Stretching zero-point energy of HOO⁻

Consider the 2 bonds of HOO⁻, leaving out all other motion: 1 is O–O (1.510 Å, a = 1.79 Å⁻¹); 2 is O–H (0.961 Å, a = 2.45 Å⁻¹). With Δrᵢ a bond's extension and aᵢ its Morse parameter, let xᵢ = aᵢΔrᵢ ∈ ℝ, pᵢ = −i∂/∂xᵢ and yᵢ = 1 − exp(−xᵢ). Wilson's kinetic matrix and B3LYP/def2-TZVPPD force constants, rounded and without couplings under 0.4%, give symmetric matrices g and f. In cm⁻¹, H = p·gp + y·fy, with

p·gp = 6.75p₁² + 107p₂² − 1.5p₁p₂,
y·fy = 26200y₁² + 33600y₂² + 770y₁y₂.

Bound its lowest eigenvalue E. All claims are about this model, not about experiment.

Bounds, including any figure marked "at least" or "at most", are rounded outwards (lower ones down, upper ones up); within lower bounds, ε and d·η/2 are rounded up, and the bonds' energies down, while the full N is shrunk slightly. The percentages below come from the printed numbers.

Uncoupled, each bond would be a Morse oscillator with energy √(gᵢᵢfᵢᵢ) − gᵢᵢ/4, in all 418.8479 + 1869.3513 = 2288.1992. Since |2gᵢⱼpᵢpⱼ| ≤ ε(gᵢᵢpᵢ² + gⱼⱼpⱼ²) for ε = |gᵢⱼ|/√(gᵢᵢgⱼⱼ), and likewise for f, paying for the cross terms leaves the shares (0.972, 0.972) of the gᵢᵢ and (0.987, 0.987) of the fᵢᵢ. So E ≥ 410.26 + 1831.17 = 2241.43, and with one quantum in bond 1 the next level is at least 3052.11.

Completing a square with any vector field F(x) gives p·gp ≥ div F − F·g⁻¹F. Take F = N(y − η) for a matrix N with diagonal d, so that div F = Σdᵢ(1 − yᵢ), and put η = f⁻¹d/2. What remains is a quadratic form, and

E ≥ tr N − d·η/2 whenever f − Nᵀg⁻¹N ⪰ 0.

For N = diag(413.8, 1889) that matrix has the pivots 813, 0.528, and E ≥ 2302.8 − 28.02. The choice N = √(gf) makes the matrix vanish. Its trace is half the sum of the harmonic frequencies 840.7, 3792.0, which before their rounding is at least 2316.3489. It has d = (420.30, 1896.05) and η = (0.00761, 0.0281), whose unrounded values give d·η/2 ≤ 28.2647. A rounded version that passes the test exactly is N = [420.29, −9.76; 9.3, 1896.03], which gives 2288.055.

From above, take the product of exp(−bᵢ(1 − mᵢ)xᵢ + bᵢyᵢ), with b = (62.3, 17.72) and means ⟨y⟩ = m = (0.00761, 0.0281). Its energy is 1130.043 (kinetic) + 1130.113 (variances) + 28.213 (m·fm). Ritz's method multiplies it by polynomials in y. Each distance below is to the best opposite bound, 2288.085318 or 2288.085325, relative to the anharmonic correction 28.2647.

method | bound | distance | time
N diagonal | ≥ 2274.78 | 47% | 20 ms
N full (4 entries) | ≥ 2288.0842 | 0.0040% | 4 ms
degree 0 (1 function) | ≤ 2288.37 | 1.0% | 10 ms
degree 2 (6 functions) | ≤ 2288.0915 | 0.022% | 10 ms
degree 4 (15 functions) | ≤ 2288.085346 | 9.9×10⁻⁵% | 20 ms
degree 6 (28 functions) | ≤ 2288.085325 | 2.5×10⁻⁵% | 20 ms

Temple's inequality, with the variance 0.005221 at degree 6 and the next level's bound 3052.11, gives E ≥ 2288.085318. That beats the full N. So 2288.085318 ≤ E ≤ 2288.085325 for HOO⁻, and the uncoupled value is too high by at least 0.11.

Relative to the diagonal, bonds 1 and 2 are coupled by −0.028 in g and 0.013 in f, and their y's have correlation −0.016 in the Ritz state. Ignoring it costs at most 14 from below (N diagonal) and at most 0.29 from above (a product).

For other masses, recalculate the full N, and the Ritz value at degree 6 with b and m adapted to the new g. A deuteron on bond 2 makes g₂₂ = 56.84 and 1786.3068 ≤ E ≤ 1786.3083.

Gaps and ratios use the printed bounds unless stated. Intermediate decimals and uncertified values are each rounded from full precision. The final lower bound is from Temple's inequality. The rounded N that is printed proves less.